Diffusion coefficient of a lattice gas whose particles have two internal states

Each site of an infinite chain is empty (0) or holds one particle, in state X or Y. Strings of adjacent sites change at these rates:
X0 ⇌ 0X: 2 both ways
X ⇌ Y: 2 forward, 2/3 back
In equilibrium the sites are independent, and 0, X, Y have probabilities 1/5, 1/5, 3/5. Particles are conserved, so there is no gap: if nothing else is conserved, hydrodynamics predicts that a wave of small wave number k relaxes at the rate Dk². Bound the Green–Kubo coefficient D.

Bounds are rounded outwards (lower ones down, upper ones up). Percentages come from the printed bounds, and the one after “at least” is rounded down.

The density is 4/5, and the particle number's variance per site is χ = 4/25. By the Varadhan–Spohn formula, Dχ is the infimum of ΣPc(d + δG)². The sum is over the forward moves, of probability P, rate c and particle displacement d, and δG is the change in any weighted count G of local patterns. G = 0 gives Dχ ≤ (1/25)(2) = 2/25, so D ≤ 1/2.

Upper bounds. Let N count a pattern, with * for any site. Scaling one count optimally removes b²/A, where b = ΣPc·d·δG and A = ΣPc·δG². For G = N(XY) − N(YX), the flux Pc splits by (d, δG), apart from (0, 0), as (0, −1): 8/125, (0, 1): 8/125, (1, 0): 8/625, (1, 1): 24/625, (1, 2): 18/625. The distinct gains from a pattern of up to 3 sites that contains no 0, alone or less its mirror image:
G | b | A | D ≤
N(XY) | 6/125 | 34/125 | 0.4471
N(XXY) | 6/625 | 308/3125 | 0.4942
N(XYY) | 18/625 | 552/3125 | 0.4707
N(XY) − N(YX) | 12/125 | 176/625 | 0.2955
N(XXY) − N(YXX) | 12/625 | 0.07142 | 0.4678
N(XYY) − N(YYX) | 36/625 | 0.2204 | 0.4060
Together, N(XY) − N(YX) and N(X*Y) − N(Y*X) have A = [[176,−24], [−24,128]]/625 and b = (12/125, 0). The weights −A⁻¹b = (−120/343, −45/686) remove b·A⁻¹b, and give D ≤ 0.2901.

Lower bounds. Take other reversible rates a, of either sign, on the same moves, such that forward minus backward rates in a window equal h(window less its last site) − h(window less its first). Then ΣPa·δG = 0 for every G, and Cauchy–Schwarz gives Dχ ≥ (ΣPad)²/Σ(Pa²/c).
With each rule padded to 3 sites (an odd extra site goes on the right), take a = 4 for X00→0X0, 4 for X0X→0XX, 4 for X0Y→0XY, 3 for 0XX→0YX, 3 for 0XY→0YY, −3 for XX0→XY0, −3 for YX0→YY0, and otherwise 0. Then h = 4[X*] − 3[XX] − 3[XY] + [YX] + [YY], where brackets test a pattern. So Dχ ≥ (4/25)²/(76/125), and D ≥ 5/19.
With each rule padded to 4 sites (an odd extra site goes on the right), take a = 12 for 0X00→00X0, 12 for 0X0X→00XX, 12 for 0X0Y→00XY, 15 for XX00→X0X0, 15 for XX0X→X0XX, 15 for XX0Y→X0XY, 11 for YX00→Y0X0, 11 for YX0X→Y0XX, 11 for YX0Y→Y0XY, 3 for 0X0X→0Y0X, 6 for 0XX0→0YX0, 9 for 0XXX→0YXX, 9 for 0XXY→0YXY, 9 for 0XY0→0YY0, 9 for 0XYX→0YYX, 9 for 0XYY→0YYY, −9 for XX00→XY00, −6 for XX0X→XY0X, −9 for XX0Y→XY0Y, −3 for XXX0→XYX0, −9 for YX00→YY00, −6 for YX0X→YY0X, −9 for YX0Y→YY0Y, −3 for YXX0→YYX0, and otherwise 0. Then h = 12[*X*] − 3[X*X] − 6[XX*] − 3[XXY] + 3[XY*] + 3[XYX] + [Y*X] − 10[YX*] + [YXY] + 3[YY*] − [YYX]. So Dχ ≥ (12/25)²/(672/125), and D ≥ 15/56.

Optimizing over all patterns, or all such rates, within a window:
sites | independent choices of a | D ≥ | D ≤ | seconds
2 | 0 | none | 0.2955 | <0.01
3 | 2 | 0.2631 | 0.2861 | 0.01
4 | 5 | 0.2685 | 0.28548 | 0.06
5 | 17 | 0.28449 | 0.28546 | 0.5
6 | 50 | 0.28484 | – | 0.5

So 0.28484 ≤ D ≤ 0.28546, a width of 0.22% of the upper bound. The uncorrelated estimate G = 0 is too high by at least 75%. With the same rates at other densities (a on 5 sites, G on 4):
density | bound from G = 0 | D ≥ | D ≤
4/13 | 0.5000 | 0.3970 | 0.3997
4/7 | 0.5000 | 0.3307 | 0.3328
12/13 | 0.5000 | 0.2628 | 0.2635
36/37 | 0.5000 | 0.2546 | 0.2551